The order of the low levels of LiHeH₂⁵⁺ (line, R = 1.25 bohr)

Two electrons move in the continuum around fixed nuclei: Li, H(1), He and H(2) lie on a line in that order, with spacing R, where R = 1.25. In atomic units Ĥ = h₁ + h₂ + 1/r₁₂, with h = −∇²/2 − 3/r_Li − 1/r_H(1) − 2/r_He − 1/r_H(2). Energies omit the nuclear repulsion, 2·2/1.25 + 3/1.25 + 1/2.5 + 6/2.5 + 3/3.75 = 9.2. The point group is C∞v, of whose rotations about the z axis only multiples of 45° are used to sort the states. Levels are numbered 1¹Σ⁺, 2¹Σ⁺, … in each sector. How much of their order can be proved?

Bounds are rounded outwards (lower ones down, upper ones up). Gaps come from the printed numbers.

The states of h below −1.53 are counted by the eigenvalues above 1 of its Birman–Schwinger kernel. Expanding that in 1540 Sturmians, with a bound on the rest, shows that eigenvalue number 18 is at most 0.959, so there are only 17: 7×σ + 4×π + δ. Gaussian orbitals |i⟩ approximate those, and 3×σ + 2×π more allow for correlation. Bounds on their residuals prove h ≥ Σ eᵢ|i⟩⟨i| − 1.53(1 − P), where P projects on all 24. These are the main ones used below, with their radius about the centre of charge, their mean inverse distance from each kind of centre (which shows where they sit) and their e:

orbital | √⟨r²⟩ | ⟨1/r_Li⟩ | ⟨1/r_H(1)⟩ | ⟨1/r_He⟩ | ⟨1/r_H(2)⟩ | e
1σ | 1.48 | 2.94 | 0.86 | 0.42 | 0.27 | −6.409
2σ | 1.23 | 0.49 | 0.98 | 1.90 | 0.72 | −4.865
3σ | 1.35 | 0.84 | 1.33 | 0.95 | 0.61 | −3.643
1π | 1.68 | 0.71 | 0.75 | 0.55 | 0.35 | −2.926
4σ | 2.4 | 0.41 | 0.54 | 0.88 | 1.12 | −2.580
5σ | 2.4 | 0.78 | 0.56 | 0.36 | 0.29 | −2.435
2π | 2.0 | 0.57 | 0.57 | 0.65 | 0.48 | −2.388

Without repulsion a configuration has its bare energy, the sum of its e. A state with an electron outside P is only known to lie above −6.409 − 1.53 = −7.939, a ceiling on every bound from these orbitals. Bazley's projection restores part of the repulsion: by Cauchy–Schwarz, 1/r₁₂ is at least the operator that is (Q r₁₂ Q)⁻¹ on a set Q of configurations and 0 elsewhere, so that replacement lowers every level. Here Q holds all 576 products, and the true Ĥ in the same space gives upper bounds (17 s). Each gap is relative to the level's distance below the one-electron ion at −6.405.

level | leading configuration (uncertified) | its bare energy | lower | upper | gap
1¹Σ⁺ | (1σ)² 85% | −6.409 − 6.409 = −12.818 | −11.321 | −11.169 | 3.2%
1³Σ⁺ | 1σ 2σ 99% | −6.409 − 4.865 = −11.274 | −10.826 | −10.816 | 0.23%
2¹Σ⁺ | 1σ 2σ 85% | −6.409 − 4.865 = −11.274 | −10.782 | −10.742 | 0.92%
2³Σ⁺ | 1σ 3σ 95% | −6.409 − 3.643 = −10.052 | −9.434 | −9.408 | 0.87%
3¹Σ⁺ | 1σ 3σ 86% | −6.409 − 3.643 = −10.052 | −9.327 | −9.249 | 2.7%
1³Π | 1σ 1π 88% | −6.409 − 2.926 = −9.335 | −8.762 | −8.747 | 0.64%
1¹Π | 1σ 1π 82% | −6.409 − 2.926 = −9.335 | −8.738 | −8.718 | 0.86%
4¹Σ⁺ | (2σ)² 90% | −4.865 − 4.865 = −9.730 | −8.737 | −8.645 | 4.1%
3³Σ⁺ | 1σ 4σ 95% | −6.409 − 2.580 = −8.989 | −8.625 | −8.605 | 0.91%
5¹Σ⁺ | 1σ 4σ 85% | −6.409 − 2.580 = −8.989 | −8.593 | −8.551 | 2.0%
2³Π | 1σ 2π 84% | −6.409 − 2.388 = −8.797 | −8.283 | −8.253 | 1.6%
4³Σ⁺ | 1σ 5σ 91% | −6.409 − 2.435 = −8.844 | −8.280 | −8.244 | 2.0%

The same calculation puts every other level at −8.242 or above, so exactly 5·1 + 1·2 + 4·3 + 2·6 = 31 states lie lower, counting each level's spin and spatial degeneracy. The proved order is 1¹Σ⁺ < 1³Σ⁺ < 2¹Σ⁺ < 2³Σ⁺ < 3¹Σ⁺ < 1³Π < {1¹Π, 4¹Σ⁺} < 3³Σ⁺ < 5¹Σ⁺ < {2³Π, 4³Σ⁺}, with overlapping enclosures in braces. Repulsion puts 1³Π below 4¹Σ⁺, although 1σ 1π starts 0.395 above (2σ)².

Separate Temple–Lehmann bounds with correlated Gaussians narrow 1¹Σ⁺ to [−11.181689, −11.181453], 1³Σ⁺ to [−10.8174247, −10.8173473] and 1³Π to [−8.75087, −8.74912].

Where one configuration makes up at least half of both a triplet and a singlet of the same symmetry, the best of these enclosures test Hund's rule. The means are those of the pure configuration in each spin:

configuration | levels | ⟨r₁₂⟩ | ⟨1/r₁₂⟩ | singlet − triplet | lower level
1σ 2σ | 1³Σ⁺, 2¹Σ⁺ | 2.36, 2.32 | 0.465, 0.513 | [0.0353473, 0.0754247] | triplet
1σ 3σ | 2³Σ⁺, 3¹Σ⁺ | 1.90, 1.79 | 0.667, 0.856 | [0.081, 0.185] | triplet
1σ 1π | 1³Π, 1¹Π | 1.83, 1.75 | 0.658, 0.749 | [0.01112, 0.03287] | triplet
1σ 4σ | 3³Σ⁺, 5¹Σ⁺ | 3.29, 3.27 | 0.377, 0.415 | [0.012, 0.074] | triplet